Two equal rooms joined by three doors

The hard box 0 < x < 16, 0 < y < 10 has a thin hard wall at x = 8, open for 0 < y < 1, 4 < y < 5 and 7 < y < 10. Bound the lowest levels of the continuum −∇².

Bounds, including those on the lowest level's shift, are rounded outwards (lower ones down, upper ones up). Gaps and the shift come from the printed numbers.

Without the wall, the first levels are 89π²/6400 = 0.1372 and 41π²/1600 = 0.2529086. With the doors shut, the first is 41π²/1600 = 0.2529086. At energy E, the mode sin qy with q = mπ/10 has κ = √(q² − E), and with unit value at the wall and zero at both ends, its slope drops there by D = 2κ coth 8κ.

Weinstein's method lowers the levels by relaxing ψ = 0 on the wall to the single condition ∫gψ dy = 0. Take g = 1 on (1, 1.25), 3 on (1.25, 3.75), 12 on (3.75, 4), 11 on (5, 5.25), 5 on (5.25, 6.75) and 12 on (6.75, 7), so that G = ∫g sin qy dy = [cos(q) + 2 cos(5q/4) + 9 cos(15q/4) − 12 cos(4q) + 11 cos(5q) − 6 cos(21q/4) + 7 cos(27q/4) − 12 cos(7q)]/q. At E = 0.242:

m | κ | D | G | G²/D ≤
1 | 0.3785551i | −6.663 | 20.376 | −62.31
2 | 0.3909 | 0.7848 | 1.630 | 3.39
3 | 0.8039 | 1.608 | −3.277 | 6.68
4 | 1.1563 | 2.313 | 5.959 | 15.36
5 | 1.492 | 2.984 | −3.077 | 3.18
6 | 1.8196 | 3.639 | −3.987 | 4.37
7 | 2.1434 | 4.287 | 3.438 | 2.76
8 | 2.4647 | 4.929 | −0.727 | 0.11
9 | 2.7843 | 5.569 | −2.229 | 0.90
10 | 3.103 | 6.206 | −2.469 | 0.99

The later terms add at most 21.19, for a total of at most −3.38. A negative total means that the constraint removes the one level below E, so λ₁ ≥ 0.242. From above, let ψ solve −∇²ψ = Eψ in each room. Across the doors it is piecewise linear, with 0 at the ends and 1 at 0.5, 5 at 4.5, 6 at 7.5 and 6 at 8.5. Its transform is F = [4 sin(q/2) − 2 sin(q) − 10 sin(4q) + 20 sin(9q/2) − 10 sin(5q) − 12 sin(7q) + 12 sin(15q/2) + 4 sin(17q/2)]/q². At E = 0.246:

m | κ | D | F | F²D ≤
1 | 0.383802i | −10.766 | 8.5510 | −787.2
2 | 0.38573 | 0.7747 | −8.765 | 59.6
3 | 0.8014 | 1.603 | 7.862 | 99.1
4 | 1.1546 | 2.309 | −8.013 | 148.3
5 | 1.4904 | 2.981 | 4.585 | 62.7
6 | 1.8185 | 3.637 | 3.297 | 39.6
7 | 2.1425 | 4.285 | −3.273 | 46.0
8 | 2.464 | 4.928 | 0.514 | 1.4
9 | 2.7836 | 5.567 | 0.148 | 0.2
10 | 3.102 | 6.204 | 1.621 | 16.4

The later terms add at most 212.5, for a total of at most −101.4. This has the sign of ∫|∇ψ|² − Eψ², so λ₁ ≤ 0.246. With several functions of each kind the sums become matrices, whose negative eigenvalues count the levels. The first row below starts afresh, with a constant g on each piece of wall and a single hat function in each door, and later rows subdivide these, most finely near the wall's tips. Levels that the first row already fixes to within 0.05% are left out.

functions g, ψ | λ₁ | λ₃ | λ₅ | λ₁'s gap/shift | time
2, 3 | 0.2395 to 0.2467 | 0.515 to 0.534 | 0.656 to 0.686 | 77% | 0.2 s
12, 8 | 0.2429 to 0.2443 | 0.5256 to 0.5279 | 0.6699 to 0.6753 | 15% | 0.3 s
22, 19 | 0.24335 to 0.24369 | 0.5263 to 0.5269 | 0.6716 to 0.6730 | 3.6% | 0.4 s
44, 44 | 0.243501 to 0.243530 | 0.5265 to 0.5266 | 0.6721 to 0.6723 | 0.31% | 0.8 s

The shift of λ₁ from the shut room is 0.009378 to 0.009408, and the table divides by the first. This shift is also the splitting from the lowest odd state, since that ignores the doors.